A lower bound from overlapping impurity models for a 12-site piece of the triangular lattice in the Hubbard model

The sites, with one orbital each, lie on a triangular grid:

         1
   2   3   4   5       6   7
 8       9      10  11  12

The 15 nearest-neighbour bonds are 2–3–4–5, 6–7, 10–11–12, 1–3, 1–4, 2–8, 3–9, 4–9, 5–10, 6–11, 6–12 and 7–12. The Hamiltonian is H = −t Σ hᵢⱼ + U Σ nᵢ↑nᵢ↓, where hᵢⱼ = Σσ (c†ᵢσ cⱼσ + h.c.) hops along a bond. Here t = 1 and U = 4, so energies are in units of t.

We bound E₀, the lowest energy of this finite lattice model with 10 electrons, by writing H as small impurity models plus free electrons.

Bounds are rounded outwards (lower ones down, upper ones up). Gaps and their percentages come from the printed numbers.

The one-electron levels are −2.832, −2.646, −1.327, −1, −0.132, 0, 0.569, 0.883, 1, 1.637, 1.849 and 2, so 10 free electrons close a shell below a gap of 0.132. The best determinant found, with Sᶻ = 1, gives −9.146 and a Lanczos vector of spin 1 over 627,264 determinants gives E₀ ≤ −10.516. The difference, 1.370, serves as the correlation energy.

Let P be the spin-summed density matrix of free electrons at a temperature τ. For τ = 0.7, the best of seven tried for single sites, the chemical potential is −0.29 and the occupations, each rounded from its full value, are 1.95, 1.93, 1.63, 1.47, 0.89, 0.80, 0.46, 0.32, 0.27, 0.12, 0.09 and 0.07. In P, site i is tied to just one other orbital, its bath fᵢ ∝ Σ Pᵢⱼcⱼ over j ≠ i. Since 4n↑n↓ = 2(n − 1)² + 2(n − 1), we take from H, for each site, the two-orbital piece 2(nᵢ − 1)² − vΣσ(c†ᵢσfᵢσ + h.c.) + a(nᵢ − 1) + b(Σσ f†ᵢσfᵢσ − 1), with fᵢ normalized. What remains has no interaction, and the lowest energies of all the parts add up to a lower bound, although the fᵢ overlap. A piece's lowest energy is taken over all electron numbers. Below, fᵢ is row i of 100P, rounded and without its smallest entries, for the first of the equivalent sites; v, a and b are tuned; and the slack is the piece's mean in the symmetry-averaged trial state less its bound.

sites | fᵢ ∝ | v | a | b | energy ≥ | slack
1, 9 | 41c₃ + 41c₄ − 5c₈ − 4c₁₀ | 0.35 | 1.03 | 0.02 | −0.2693 | 0.189
2 | 55c₈ + 40c₃ − 5c₅ − 4c₄ | 0.6 | 0.69 | 0.18 | −0.5807 | 0.088
3 | 41c₁ + 41c₄ + 41c₉ + 40c₂ + 5c₈ − 5c₁₀ − 4c₅ | 0.79 | 0.9 | −0.13 | −0.9597 | 0.183
4 | 41c₁ + 41c₃ + 41c₅ + 41c₉ − 5c₈ − 4c₂ + 4c₁₀ − 4c₁₁ | 0.79 | 0.9 | −0.12 | −0.9579 | 0.181
5 | 50c₁₀ + 41c₄ − 5c₂ − 4c₃ − 4c₆ + 4c₁₁ − 4c₁₂ | 0.47 | 0.91 | 0.19 | −0.4039 | 0.140
6, 12 | 49c₁₂ + 45c₇ + 40c₁₁ − 4c₅ | 0.68 | 1.3 | −0.34 | −0.9234 | 0.107
7 | 45c₆ + 45c₁₂ − 10c₁₀ | 0.41 | 1.06 | −0.29 | −0.4075 | 0.157
8 | 55c₂ − 5c₁ + 5c₃ − 5c₄ − 5c₉ | 0.44 | 0.91 | 0.22 | −0.3590 | 0.033
10 | 50c₅ + 45c₁₁ − 10c₇ − 5c₃ − 4c₁ + 4c₄ − 4c₉ | 0.65 | 0.98 | 0.1 | −0.7003 | 0.121
11 | 45c₁₀ + 40c₆ + 40c₁₂ − 4c₄ + 4c₅ | 0.5 | 0.94 | −0.2 | −0.5039 | 0.219

The 12 pieces add up to at least −7.2583. H's one-body matrix less theirs has eigenvalues e = −1.822, −1.351, −1.067, −1.030, −1.029 (twice), −1.025, −1.022, −0.990, −0.487, −0.278 and −0.130, and the remainder is Σ e(n − 1) over those orbitals, plus (U/2)(10 − 12) = −4. With 10 electrons Σ e(n − 1) is at least −1.338, so E₀ ≥ −4 − 1.338 − 7.2583 = −12.5963. The 12 pieces' slacks add up to 1.714, which is 82% of the 2.0803 between this and the upper bound. The pieces take so much hopping that the gap at the Fermi level shrinks from 0.132 to almost nothing in the remainder.

With P unrounded, τ sets how far the baths reach. A piece can also be a bond with its baths (orthogonalized to it and each other), any one-body terms and tuned shares of U. Each bound is found and verified in about 0.3 s for sites and 1.5 s for bonds, and gaps are shares of the correlation energy.

τ | neighbours' share of Σ Pᵢⱼ², i ≠ j | E₀ ≥ from 12 sites | gap | E₀ ≥ from 15 bonds | gap
0.1 | 92% | −12.933 | 176% | −11.671 | 84%
0.2 | 93% | −12.837 | 169% | −11.640 | 82%
0.3 | 95% | −12.747 | 163% | −11.578 | 78%
0.5 | 97% | −12.626 | 154% | −11.413 | 65%
0.7 | 99% | −12.591 | 151% | −11.296 | 57%
1 | 99% | −12.628 | 154% | −11.222 | 52%
2 | 99.9% | −12.775 | 165% | −11.301 | 57%

At τ = 1, the 19 connected triples with their baths (up to six orbitals, 38 s) give E₀ ≥ −10.852, a gap of 25%. Without baths, the bounds and gaps are −15.788 (385%) for sites, −13.919 (248%) for bonds, −12.520 (146%) for triples and −11.464 (69%) for connected sets of four. At best, −10.852 ≤ E₀ ≤ −10.516. At other U, the best of those temperatures give:

U | best determinant | E₀ ≤ | τ | E₀ ≥ from sites | gap | τ | E₀ ≥ from bonds | gap
0.5 | −14.7759 | −14.8146 | 0.1 | −15.1003 | 738% | 0.1 | −14.9279 | 293%
1 | −13.821 | −13.973 | 0.1 | −14.521 | 361% | 0.1 | −14.205 | 153%
2 | −11.969 | −12.542 | 0.3 | −13.713 | 204% | 0.7 | −12.986 | 77%
8 | −6.319 | −8.430 | 2 | −11.505 | 146% | 1 | −9.532 | 52%